Frustrating spins 5/2 on a 6-site fragment of the face-centred cubic lattice

All 6 sites have spin s = 5/2. H = Σ J Sᵢ·Sⱼ over 9 bonds:
J = 3 on 1–4, 2–5
J = 2 on 1–5, 2–3, 2–6
J = x on 1–2, 3–5, 3–6, 5–6
As x rises from 0, bound the first point x* at which the ground state's total spin changes.

Bounds are rounded outwards (lower ones down, upper ones up), and the intercepts and slopes of the states' lines are rounded up. Percentages come from the printed bounds.

Write H = A + xB. For x ≤ 0, Lieb–Mattis applies to the sublattices {1,2} and {3,4,5,6}, of spins 2×5/2 = 5 and 4×5/2 = 10, so S = 5. Let E be the lowest energy with S = 5, and F that of the other 15 sectors. Certified diagonalization (0.5 s) gives, at x = 0:
S | multiplets | energy ≥ | slope ⟨B⟩ ≤
1 | 315 | −68.833 | 5.009
2 | 475 | −73.675 | 10.969
3 | 575 | −78.546 | 17.934
4 | 609 | −82.727 | 20.964
5 | 581 | −86.309 | 23.572
6 | 505 | −78.689 | 22.470
7 | 405 | −69.028 | 21.984
8 | 300 | −57.419 | 22.014
The 8 sectors left out have energy ≥ −64.018.

Split B into solvable pieces, with S(…) summing spins:
  0.5 S(3,5,6)² ≥ 0.5×(1/2)×(3/2) = 0.375
  S₁·S₂ ≥ −(5/2)×(5/2 + 1) = −8.75
Subtract the squares' s(s+1) terms, 1.5×8.75 = 13.125. So B ≥ 0.375 − 8.75 − 13.125 = −21.5. By Weyl, F ≥ −82.727 − 21.5x while E's state at x = 0 gives E ≤ −86.308 + 23.572x, so x* ≥ 3.581/45.072 ≥ 0.0794.

E and F are concave, so they lie above their chords and below their states' lines ⟨A⟩ + x⟨B⟩. The spin holds while one of E's lines is under F's chords, and has changed once one of F's lines is under E's chords. A coarse scan first finds the spin changed at x = 1, so start there.
x = 1: E ≥ −64.388 with line −82.389 + 18.003x, and F ≥ −67.893 (S = 2) with line −70.274 + 2.382x.
  −86.308 + 23.572x minus F's chord is −3.581 at 0 and 5.157 at 1, so x* ≥ 1×3.581/8.738 ≥ 0.40.
  −70.274 + 2.382x minus E's chord is 16.035 at 0 and −3.504 at 1, so x* ≤ 1×16.035/19.539 ≤ 0.83.
x = 0.5: E ≥ −74.762 with line −85.97 + 22.418x, and F ≥ −73.503 (S = 4) with line −81.133 + 15.262x.
  [0, 0.5] is safe: at worst, at 0.5, −74.761 < −73.503.
  −85.97 + 22.418x minus F's chord is −1.258 at 0.5 and 4.341 at 1, so x* ≥ 0.5 + 0.5×1.258/5.599 ≥ 0.61.
  −81.133 + 15.262x minus E's chord is 1.26 at 0.5 and −1.483 at 1, so x* ≤ 0.5 + 0.5×1.26/2.743 ≤ 0.73.
x = 0.8: E ≥ −68.272 with line −84.737 + 20.583x, and F ≥ −69.163 (S = 3) with line −75.67 + 8.135x.
  −85.97 + 22.418x minus F's chord is −1.258 at 0.5 and 1.1274 at 0.8, so x* ≥ 0.5 + 0.3×1.258/2.3854 ≥ 0.658.
  −81.133 + 15.262x minus E's chord is 1.26 at 0.5 and −0.6514 at 0.8, so x* ≤ 0.5 + 0.3×1.26/1.9114 ≤ 0.698.
x = 0.68: E ≥ −70.801 with line −85.431 + 21.516x, and F ≥ −70.811 (S = 4) with line −80.74 + 14.604x.
  −85.431 + 21.516x minus F's chord is −1.17 at 0.5 and 0.01088 at 0.68, so x* ≥ 0.5 + 0.18×1.17/1.18088 ≥ 0.6783.
  −80.74 + 14.604x minus E's chord is 1.324 at 0.5 and −0.00828 at 0.68, so x* ≤ 0.5 + 0.18×1.324/1.33228 ≤ 0.6789.

So 0.6783 ≤ x* ≤ 0.6789. The width is 0.088% of the lower end, and Weyl's bound reached 12% of that end. To first order in x, S = 1 would cross at (−68.833 + 86.309)/(23.572 − 5.009) ≈ 0.941. Classical spins start to cant near 0.667. Further diagonalization finds a ground state with S = 4 at x = 0.681; S = 2 at x = 1; S = 0 at x = 2; S = 1 at x = 3 and 4; S = 2 at x = 6, 10 and 20.